Proving the ground-state spin of a seven-site cluster with eight bonds as a hopping varies

The seven sites have one orbital each, and the eight bonds are 1–2–3–4, 5–6–7, 1–3, 3–5 and 5–7. The Hamiltonian is H = −t Σ hᵢⱼ + U Σ nᵢ↑nᵢ↓, where hᵢⱼ = Σσ (c†ᵢσ cⱼσ + h.c.) hops along a bond. Here t = −1 and U = 4, so energies are in units of |t|.

Let H(λ) be this Hamiltonian with the hopping on 1–2 multiplied by λ. E(S) is the finite model's lowest energy with eight electrons and total spin S. Which spin is lowest at each point of 0.2 ≤ λ ≤ 0.8?

Lower bounds are rounded down, intervals where the spin is proved are rounded inwards, and those that contain a crossing outwards. Percentages come from the printed intervals.

Values on a grid prove nothing in between, but each E is a minimum of functions linear in λ, and so is concave. It therefore lies above the chord through any two lower bounds, between their points, and below the straight line ⟨H(λ)⟩ of any one trial state, whose slope is that state's hopping energy on the scaled bonds per unit λ. The lower bounds below come from verified Cholesky factorizations (the numbers of multiplets are 490 for S = 0 and 588 for S = 1; 0.4 s in all), and the lines from the lowest state at each point, rounded upwards.

λ | E(0) ≥ | line above E(0) | E(1) ≥ | line above E(1) | other spins ≥
0.2 | −0.9062 | −0.7968 − 0.5467λ | −1.0879 | −1.0931 + 0.0267λ | 0.2288
0.44 | −1.0837 | −0.6827 − 0.9112λ | −1.0843 | −1.0857 + 0.0035λ | 0.2442
0.45 | −1.0929 | −0.6771 − 0.9237λ | −1.0843 | −1.0853 + 0.0026λ | 0.2448
0.8 | −1.4796 | −0.4756 − 1.2548λ | −1.0891 | −1.0649 − 0.03λ | 0.2616

The lines above E(0) from λ = 0.45 and 0.8 meet at λ ≈ 0.60858, at a height of −1.2392. The nearest rival chord, under E(1), is at −1.0865 there and clears both ends too, so S = 0 on that whole interval. Between λ = 0.2 and 0.44, the chord under E(0) minus the line −1.0931 + 0.0267λ above E(1) goes from 0.18156 to −0.002348, which gives S = 1 from 0.2 up to 0.436. The points were chosen one at a time, each near the middle of a long stretch that was still open. Using every interval's chords and the lines from its two ends, they decide this much:

point added | proved | share of the range left open
0.2 and 0.8 | S = 1 on (0.2, 0.384); S = 0 on (0.489, 0.8) | 18%
0.45 | S = 1 on (0.2, 0.438); S = 0 on (0.441, 0.8) | 0.50%
0.44 | S = 1 on (0.2, 0.44049); S = 0 on (0.44074, 0.8) | 0.042%

The triplet and the singlet cross somewhere in 0.44049 ≤ λ ≤ 0.44074. At λ = 0.44 their lines' slopes are 0.0035 and −0.9112, so raising λ favours the singlet.